Lower bounds from spin-reflection positivity for a 16-site piece of the square lattice in the attractive Hubbard model

The sites, with one orbital each, lie on a square grid:

     1   2   3   4   5
 6   7   8   9      10  11
    12  13  14      15  16

The 20 nearest-neighbour bonds are 1–2–3–4–5, 6–7–8–9, 10–11, 12–13–14, 15–16, 1–7, 2–8, 3–9, 5–10, 7–12, 8–13, 9–14, 10–15 and 11–16. The Hamiltonian is H = −Σ tᵢⱼhᵢⱼ + U Σ nᵢ↑nᵢ↓, where hᵢⱼ = Σσ (c†ᵢσ cⱼσ + h.c.) hops along a bond. The hopping tᵢⱼ is 0.3 on the diagonals 1–6, 1–8, 2–7, 2–9, 3–8, 4–9, 4–10, 5–11, 6–12, 7–13, 8–12, 8–14, 9–13, 10–16 and 11–15, and 1 on the other bonds, with U = −3.

E(N) is the lowest energy of this finite lattice model with N electrons. We certify E(4) and its even neighbours.

Bounds are rounded outwards (lower ones down, upper ones up), unless marked ≈. Differences and percentages come from the printed numbers, and errors marked < are rounded up.

Every multiplet of 4 electrons has a state with two of each spin. Its amplitudes form a 120×120 matrix W, indexed by the up and down occupations a and b. H acts as L(W) = TW + WT + D∘W, where T is the one-body operator for two spinless fermions, ∘ multiplies entries and D(a, b) = −3a·b. So D is minus a Gram matrix.

Replacing a Hermitian W by |W| can't raise that term and changes no other, so some lowest state has W₀ ⪰ 0 (Lieb). If W ≻ 0 and L(W) ⪰ eW, then E(4) tr(W₀W) = tr(W₀L(W)) ≥ e tr(W₀W). This matrix form of Barta's bound needs only 120×120 factorizations for 14,400 amplitudes. The one-electron levels are −3.548, −2.595, −1.898, −1.492, −1.032, −0.186, −0.042, 0.297, 0.463, 0.692, 0.936, 1.174, 1.471, 1.687, 1.808 and 2.265. W = 1 has L(W) = 2T − 6, so the lowest two give e ≈ 2×(−6.143) − 6 = −18.286. The best determinant found gives −13.32625 and a converged Lanczos vector −13.78219. Errors below are measured from the latter, as shares of the correlation energy between the two, 0.45594.

The matrix exp(−βT) is a number-projected BCS state, and multiplying its entries by exp(−gD), a Gutzwiller factor, keeps it positive. With tr W² = 1 and δ = 10⁻⁷ added to the diagonal, the largest e and the Rayleigh quotient bracket E(4) (a dash is below −100):

β | g = 0 | g = 0.05 | g = 0.1 | g = 0.2 | g = 0.3
0.3 | [−15.1, −11.1] | [−15.3, −10.6] | [−15.6, −10.2] | [−16.0, −9.3] | [−16.4, −8.5]
0.5 | [−17.8, −12.5] | [−14.46, −12.3] | [−14.66, −12.0] | [−15.1, −11.1] | [−15.6, −10.1]
0.7 | [−51, −13.03] | [−17.8, −13.03] | [−14.23, −12.90] | [−14.60, −12.2] | [−15.1, −11.3]
1.5 | [–, −13.25] | [−36, −13.46] | [−19.4, −13.58] | [−14.12, −13.49] | [−14.38, −12.90]
3 | [–, −13.26] | [−45, −13.48] | [−28, −13.63] | [−19.3, −13.64] | [−16.8, −13.18]
10 | [–, −13.25] | [−60, −13.46] | [−42, −13.62] | [−30, −13.64] | [−28, −13.20]

The best lower bound here, at β = 1.5 and g = 0.2, errs by 74%, and the best upper bound, at β = 3 and g = 0.2, by 31%. The latter state's own lower bound is worse than that of W = 1. Lanczos vectors grown from W = 1 needn't be positive, so δ is tuned for their lower bounds.

steps | least eigenvalue of W | δ | E(4) ≥ | error | E(4) ≤ | error
4 | −0.03 | 0.1 | −14.71 | 203% | −12.769 | 222%
8 | −0.02 | 0.3 | −15.28 | 329% | −13.671 | 24%
12 | −0.02 | 0.3 | −16.35 | 563% | −13.7756 | 1.4%
16 | −3×10⁻⁴ | 0.003 | −15.84 | 451% | −13.78191 | 0.061%
24 | 3×10⁻⁶ | 3×10⁻⁵ | −13.877 | 21% | −13.78219 | <0.003%

After 63 Lanczos steps, W's eigenvalues begin 0.950, 0.163, 0.124, 0.104 and 0.103. With δ = 10⁻⁹ it proves −13.78221 ≤ E(4) ≤ −13.78219, in 0.05 s. Other sectors go the same way.

N | size of W | free electrons | E(N) ≥ | E(N) ≤ | E(N) − E(N − 2)
2 | 16 | −7.096 | −7.6748 | −7.6747 | –
4 | 120 | −12.286 | −13.7823 | −13.7821 | [−6.1076, −6.1073]
6 | 560 | −16.082 | −18.9551 | −18.9550 | [−5.1730, −5.1727]

So at N = 4 the next pair costs 0.9343 to 0.9349 more than the last, against 1.394 for free electrons.